Quantum free energy of two coupled double wells at T = 1/2

With ħ and Boltzmann's constant 1, H = (p_x² + p_y²)/2 + V on the whole plane, and V = −(1/4)x² − xy − (1/4)y² + x⁴ + y⁴. Bound F = −T ln Z, where Z = tr e^(−H/T).

Bounds are rounded outwards (lower ones down, upper ones up), and the gaps between them come from the printed numbers, unless stated otherwise.

Take a Gaussian state centred at 0 with covariances [5/16, 1/16; 1/16, 5/16] in position and [12/13, −2/13; −2/13, 12/13] in momentum. By Wick, ⟨x⁴⟩ = 75/256, ⟨y⁴⟩ = 75/256, ⟨x²⟩ = 5/16, ⟨xy⟩ = 1/16 and ⟨y²⟩ = 5/16, so ⟨H⟩ = 12/13 + 75/256 + 75/256 − 5/64 − 1/16 − 5/64 = 2147/1664. The covariances' product has eigenvalues (n + ½)² = 7/26, 15/52, and those Bose occupations give the entropy S = Σ[(n + 1)ln(n + 1) − n ln n] ≈ 0.2539. Any state has ⟨H⟩ − TS ≥ F (Gibbs–Bogoliubov), so F ≤ 1.1634.

Oscillator states |n,m⟩ of frequencies 7/4 and 7/4 have ⟨H⟩ = (24/49)n² + (24/49)m² + (479/392)n + (479/392)m + 479/392, whose lowest values are 1.222, 2.934, 2.934, 4.645, 5.625, 5.625. By Peierls's inequality their Boltzmann factors sum to at most Z, so all those with n, m ≤ 17 together give F ≤ 1.1898.

From below, V = (25/28)x² − xy + (25/28)y² − 32/49 + P with P = (x² − 4/7)² + (y² − 4/7)² ≥ 0. Dropping P lowers every level, and leaves a harmonic well with floor −32/49, Hessian [25/14, −1; −1, 25/14] and ω² = 11/14, 39/14. The floor plus Σ T ln(2 sinh(ω/2T)), about −0.65306 + 0.35013 + 0.81645, gives F ≥ 0.5135.

Golden–Thompson, tr e^(A+B) ≤ tr e^A e^B, puts F above its classical value: Z ≤ (T/2π) ∫e^(−V/T). The first factor is 0.079577, and interval arithmetic puts the integral at most 3.52056, so F ≥ 0.6362.

Jensen's inequality for paths about their centroid (Feynman–Hibbs) smears V with variance 1/(12T) = 1/6 into x⁴ + y⁴ + (3/4)x² − xy + (3/4)y² + 1/12. The same formula then bounds Z from below, with an integral of at least 1.1501, so F ≤ 1.1956.

Another split, picked for its gap in a larger basis, is V = (37/12)x² − xy + (37/12)y² − 50/9 + P with P = (x² − 5/3)² + (y² − 5/3)². Now keep P, and let Π project on the harmonic well's states of few quanta. The levels of ΠHΠ bound F from above. Replacing P by the smaller PΠ(ΠPΠ)⁻¹ΠP (Bazley–Fox) bounds it from below, and changes only finitely many harmonic levels, so the rest sum exactly. Gaps are relative to the estimated mean energy above V's minimum, Δ ≈ 1.57.
quanta | states | F ≥ | F ≤ | gap/Δ | time
1 | 3 | 0.579 | 1.324 | 47% | <0.01 s
2 | 6 | 1.077 | 1.139 | 3.9% | <0.01 s
4 | 15 | 1.1087 | 1.1157 | 0.45% | <0.01 s
6 | 28 | 1.11105 | 1.11175 | 0.045% | <0.01 s
8 | 45 | 1.11120 | 1.11132 | 0.0076% | <0.01 s
12 | 91 | 1.1112378 | 1.1112399 | 0.00013% | 0.02 s
16 | 153 | 1.1112383 | 1.1112384 | 6.4×10⁻⁶% | 0.05 s
With 15 states the first levels lie in [1.157, 1.161], [2.44, 2.50], [3.05, 3.11], [4.07, 4.16], [4.95, 5.07], [5.26, 5.35]. With the first split, 45 states would leave an unrounded gap of 0.49% of Δ.

These are the bounds on F over a range of temperatures, with each simple method's parameters chosen anew.
T | harmonic: F ≥ | classical: F ≥ | 153 states | Gaussian: F ≤ | Peierls: F ≤ | Hibbs: F ≤
1 | −0.059 | 0.398 | [0.737, 0.738] | 0.841 | 0.859 | 0.762
1/2 | 0.513 | 0.636 | [1.111, 1.112] | 1.164 | 1.190 | 1.196
1/4 | 0.628 | 0.495 | [1.156, 1.157] | 1.198 | 1.223 | 1.524
1/8 | 0.643 | 0.286 | [1.158, 1.159] | 1.198 | 1.222 | 3.106